Casimir inequalities for a spin-(½, 1, 1) Heisenberg strip with three sites, one triangle and one pentagon per cell

Each cell n ∈ ℤ has spins aₙ, bₙ and cₙ of lengths ½, 1 and 1 (ħ = 1), and

H = Σₙ [aₙ·bₙ + aₙ·aₙ₊₁ + aₙ·bₙ₊₁ + bₙ·cₙ + cₙ·aₙ₊₂].

Bound the ground-state energy per cell, e, in exact rationals by adding angular momenta.

Bounds and percentage ranges are rounded outwards (lower ends down, upper ends up), but a fraction's decimal after ≈ is rounded to the nearest. The gap and percentages come from the printed bounds.

Averaged over n, let x = ⟨aₙ·bₙ⟩, y = ⟨aₙ·aₙ₊₁⟩, z = ⟨aₙ·bₙ₊₁⟩, u = ⟨bₙ·cₙ⟩ and v = ⟨cₙ·aₙ₊₂⟩, so that e = x + y + z + u + v. A block here is two groups of spins, with one coupling inside each and one between them. The pairs in a group of total length A add up to [A(A + 1) − Σs(s + 1)]/2, and groups of lengths A ≥ B have a scalar product in [−B(A + 1), AB]. A block's lowest level is a linear inequality on the means, and a linear program combines these.

Single bonds give x ≥ −1, y ≥ −3/4, z ≥ −1, u ≥ −2 and v ≥ −1, so e ≥ −1 − 3/4 − 1 − 2 − 1 = −23/4 = −5.75.

Blocks of three spins:
- With a₁ + a₂ of length 0 or 1, b₂·(a₁ + a₂) + 2 a₁·a₂ is at least 0 − 3/2 = −3/2 or −2 + 1/2 = −3/2, so x + 2y + z ≥ −3/2 (the last optimum had −7/2).
- a₃·(c₁ + b₃) ≥ −½×(2 + 1), so x + v ≥ −3/2 (was −2).
- b₂·(a₁ + c₂) ≥ −1×(3/2 + 1), so z + u ≥ −5/2 (was −3).
- c₁·(b₁ + a₃) ≥ −1×(3/2 + 1), so u + v ≥ −5/2 (was −3).
Then e = (1/2)(x + 2y + z) + (1/2)(x + v) + (1/2)(z + u) + (1/2)(u + v) ≥ −3/4 − 3/4 − 5/4 − 5/4 = −4. An optimal point is x = −3/4, y = 0, z = −3/4, u = −7/4, v = −3/4.

Blocks of four spins:
- b₂·(a₁ + a₂ + c₂) ≥ −1×(2 + 1), so x + z + u ≥ −3 (was −13/4).
- a₃·(c₁ + b₃ + b₄) ≥ −½×(3 + 1), so x + z + v ≥ −2 (was −9/4).
Then e = (1/2)(x + 2y + z) + (1/4)(x + z + u) + (1/4)(x + z + v) + (3/4)(u + v) ≥ −3/4 − 3/4 − 1/2 − 15/8 = −31/8 = −3.875. An optimal point is x = −1/2, y = −1/8, z = −3/4, u = −7/4, v = −3/4. Such blocks of five or six gain nothing in x, y, z, u and v alone.

Bring in the uncoupled p = ⟨aₙ·cₙ⟩ and q = ⟨aₙ·cₙ₊₁⟩, which must cancel in the end:
- With a₁ + a₂ + c₂ of length 0, 1 or 2, 2 b₂·(a₁ + a₂ + c₂) + a₁·a₂ + a₁·c₂ + a₂·c₂ is at least 0 − 7/4 = −7/4, −4 − 3/4 = −19/4 or −6 + 5/4 = −19/4, so 2x + y + 2z + 2u + p + q ≥ −19/4.
- With a₁ + a₂ of length 0 or 1, −c₂·(a₁ + a₂) + a₁·a₂ is at least 0 − 3/4 = −3/4 or −1 + 1/4 = −3/4, so y − p − q ≥ −3/4.
Then e = (1/3)(x + 2y + z) + (1/6)(2x + y + 2z + 2u + p + q) + (1/3)(x + z + v) + (1/6)(y − p − q) + (2/3)(u + v) ≥ −1/2 − 19/24 − 2/3 − 1/8 − 5/3 = −15/4 = −3.75. An optimal point is x = −1/2, y = −1/4, z = −1/2, u = −3/2, v = −1, p = 1/4, q = 1/4.

All two-group blocks of up to six among nine consecutive spins (ordered a₁, b₁, c₁, a₂, …), with 24 unknowns, give e ≥ −3.5500 from 22 inequalities, a separate certificate that is not printed. The uncoupled p and q were picked with hindsight, by trying subsets of the means in this program's certificate.

From above, take products of blocks in which two groups at full length are coupled to their least total spin. The projection theorem gives the moments, and a bond between blocks has their product. Periods of 1, 2 and 3 cells were searched.
- Single spins, repeated every two cells: point a₁, b₁, c₂ up and c₁, a₂, b₂ down. Then x = 1/2, y = −1/4, z = −1/2, u = −1 and v = −1/2, so e ≤ −7/4 = −1.75.
- Pairs, repeated every two cells: couple a₁ with a₂ to a singlet, so that ⟨a₁·a₂⟩ = −3/4; couple b₁ with c₁ to a singlet, so that ⟨b₁·c₁⟩ = −2; likewise b₂ with c₂. Then x = 0, y = (−3/4 + 0)/2 = −3/8, z = 0, u = −2 and v = 0, so e ≤ −19/8 = −2.375.
- Up to five spins, repeated every two cells: couple a₁ + c₂ (spin 3/2) with b₂ + a₄ (spin 3/2) to a singlet, so that, for example, ⟨a₁·a₄⟩ = −5/12, ⟨b₂·c₂⟩ = −5/3 and ⟨a₁·b₂⟩ = −5/6; couple b₁ with c₁ to a singlet, so that ⟨b₁·c₁⟩ = −2. Then x = 0, y = 0, z = (−5/6 + 0)/2 = −5/12, u = (−2 − 5/3)/2 = −11/6 and v = (0 − 5/6)/2 = −5/12, so e ≤ −8/3 ≈ −2.6667.

Numerically, weighted clusters of 9 spins certify e ≥ −3.445 (0.3 s for the best cluster tried), and a matrix-product state of bond dimension 32 certifies e ≤ −3.151 (3 s). The gap between the rational bounds −3.5500 (from all two-group blocks) and −8/3 is 0.883, about 28% of |e| ≈ 3.151. By the numerical bounds, the rational lower bound's own error is 11 to 46% of that gap.

The matrix-product state has x = −0.471, y = 0.036, z = −0.443, u = −1.617, v = −0.656, p = 0.313 and q = 0.288 (uncertified). Its excess over −15/4, which includes its own error, is the sum of each inequality's slack times its multiplier:

inequality | slack | multiplier | product
x + 2y + z ≥ −3/2 | 0.658 | 1/3 | 0.219
2x + y + 2z + 2u + p + q ≥ −19/4 | 0.325 | 1/6 | 0.054
x + z + v ≥ −2 | 0.430 | 1/3 | 0.143
y − p − q ≥ −3/4 | 0.185 | 1/6 | 0.031
u + v ≥ −5/2 | 0.227 | 2/3 | 0.151

These products, from the rounded means, add up to 0.598.

With coupling J on the v bonds, e = x + y + z + u + Jv. Leaving out the uncoupled pairs, the inequalities above give:

J | optimal x, y, z, u, v | e ≥
0 to 1/2 | −1/2, −1/4, −1/2, −2, −1/2 | −13/4 − (1/2)J
1/2 to 3/2 | −3/4, −1/8, −1/2, −7/4, −3/4 | −25/8 − (3/4)J
3/2 to 4 | −1/2, −1/4, −1/2, −3/2, −1 | −11/4 − J